Squares of differential operators for a quartic dispersion

(a) On the line, with p = −i d/dx, let H = p⁴ − (1/2)p² + 4x⁴ + (1/2)x². Enclose E₀, the infimum of ⟨H⟩.
(b) As in (a), with H = p⁴ − (1/2)p² + 4x⁴ + 4x².
(c) As in (a), with H = p⁴ − (1/2)p² + 4x⁴ + 6x².

Bounds are rounded outwards (lower ones down, upper ones up). Gaps and percentages come from the rounded numbers as printed.

(a) H is real, so take ψ real. Products are reduced by parts: ∫fψψ′ = −½∫f′ψ², ∫fψ′ψ″ = −½∫f′ψ′² and ∫fψψ″ = ∫(½f″ψ² − fψ′²).

The squares
  ‖ψ″ + (7/8)ψ‖² = ⟨p⁴ − (7/4)p² + 49/64⟩
  4‖x²ψ − (5/16)ψ‖² = ⟨4x⁴ − (5/2)x² + 25/64⟩
  (5/4)‖ψ′ + (3/2)xψ‖² = ⟨(5/4)p² + (45/16)x² − 15/8⟩
  (3/16)‖xψ‖² = ⟨(3/16)x²⟩
add up to ⟨H − 23/32⟩, so E₀ ≥ 23/32 > 0.718.

Mixing xψ′ into the squares does better:
  ‖ψ″ + 2x²ψ + 2xψ′ + ψ‖² = ⟨p⁴ − 4p² + 4x⁴ − 8x² + 3⟩
  (7/2)‖ψ′ + (54/35)xψ‖² = ⟨(7/2)p² + (1458/175)x² − 27/5⟩
  (59/350)‖xψ‖² = ⟨(59/350)x²⟩
These add up to ⟨H − 12/5⟩, so E₀ ≥ 12/5 = 2.4.

The state e^(−3x²/4) has ⟨p⁴⟩ = 27/16, ⟨p²⟩ = 3/4, ⟨x⁴⟩ = 1/3 and ⟨x²⟩ = 1/3, so E₀ ≤ 27/16 − 3/8 + 4/3 + 1/6 = 45/16 < 2.813.

The state (1 − x²/6)e^(−x²/2) has ⟨p⁴⟩ = 235/164, ⟨p²⟩ = 175/246, ⟨x⁴⟩ = 59/164 and ⟨x²⟩ = 29/82, so E₀ ≤ 235/164 − 175/492 + 59/41 + 29/164 = 1325/492 < 2.694.

So 2.400 ≤ E₀ ≤ 2.694, a gap of 11% of the height above the least value of H's Weyl symbol (2.66). Numerically (uncertified) E₀ ≈ 2.6005. On the same scale the lower bounds 0.718 and 2.400 miss it by 71% and 7.5%, and the upper bounds 2.813 and 2.694 by 8.0% and 3.5%.

(b) The squares
  ‖ψ″ + ψ‖² = ⟨p⁴ − 2p² + 1⟩
  4‖x²ψ − (1/4)ψ‖² = ⟨4x⁴ − 2x² + 1/4⟩
  (3/2)‖ψ′ + 2xψ‖² = ⟨(3/2)p² + 6x² − 3⟩
add up to ⟨H − 7/4⟩, so E₀ ≥ 7/4 = 1.75.

Mixing xψ′ into the squares does better:
  ‖ψ″ + 2x²ψ + 2xψ′ + (4/3)ψ‖² = ⟨p⁴ − (14/3)p² + 4x⁴ − (20/3)x² + 28/9⟩
  (25/6)‖ψ′ + (8/5)xψ‖² = ⟨(25/6)p² + (32/3)x² − 20/3⟩
These add up to ⟨H − 32/9⟩, so E₀ ≥ 32/9 > 3.555.

The state e^(−3x²/4) has ⟨p⁴⟩ = 27/16, ⟨p²⟩ = 3/4, ⟨x⁴⟩ = 1/3 and ⟨x²⟩ = 1/3, so E₀ ≤ 27/16 − 3/8 + 4/3 + 4/3 = 191/48 < 3.980.

The state (1 − x²/4)e^(−x²/2) has ⟨p⁴⟩ = 131/68, ⟨p²⟩ = 29/34, ⟨x⁴⟩ = 19/68 and ⟨x²⟩ = 31/102, so E₀ ≤ 131/68 − 29/68 + 19/17 + 62/51 = 23/6 < 3.834.

So 3.555 ≤ E₀ ≤ 3.834, a gap of 7.3% of the height above the least value of H's Weyl symbol (3.80). Numerically (uncertified) E₀ ≈ 3.7341. On the same scale the lower bounds 1.750 and 3.555 miss it by 52% and 4.7%, and the upper bounds 3.980 and 3.834 by 6.5% and 2.6%.

(c) The squares
  ‖ψ″ + (6/5)ψ‖² = ⟨p⁴ − (12/5)p² + 36/25⟩
  4‖x²ψ − (1/5)ψ‖² = ⟨4x⁴ − (8/5)x² + 4/25⟩
  (19/10)‖ψ′ + 2xψ‖² = ⟨(19/10)p² + (38/5)x² − 19/5⟩
add up to ⟨H − 11/5⟩, so E₀ ≥ 11/5 = 2.2.

Mixing xψ′ into the squares does better:
  ‖ψ″ + 2x²ψ + 2xψ′ + (7/5)ψ‖² = ⟨p⁴ − (24/5)p² + 4x⁴ − (32/5)x² + 79/25⟩
  (43/10)‖ψ′ + (72/43)xψ‖² = ⟨(43/10)p² + (2592/215)x² − 36/5⟩
  (74/215)‖xψ‖² = ⟨(74/215)x²⟩
These add up to ⟨H − 101/25⟩, so E₀ ≥ 101/25 = 4.04.

The state e^(−3x²/4) has ⟨p⁴⟩ = 27/16, ⟨p²⟩ = 3/4, ⟨x⁴⟩ = 1/3 and ⟨x²⟩ = 1/3, so E₀ ≤ 27/16 − 3/8 + 4/3 + 2 = 223/48 < 4.65.

The state (1 − x²/5)e^(−3x²/5) has ⟨p⁴⟩ = 423/205, ⟨p²⟩ = 35/41, ⟨x⁴⟩ = 1475/5904 and ⟨x²⟩ = 145/492, so E₀ ≤ 423/205 − 35/82 + 1475/1476 + 145/82 = 32503/7380 < 4.41.

So 4.04 ≤ E₀ ≤ 4.41, a gap of 8.4% of the height above the least value of H's Weyl symbol (4.40). Numerically (uncertified) E₀ ≈ 4.336. On the same scale the lower bounds 2.20 and 4.04 miss it by 49% and 6.7%, and the upper bounds 4.65 and 4.41 by 7.1% and 1.7%.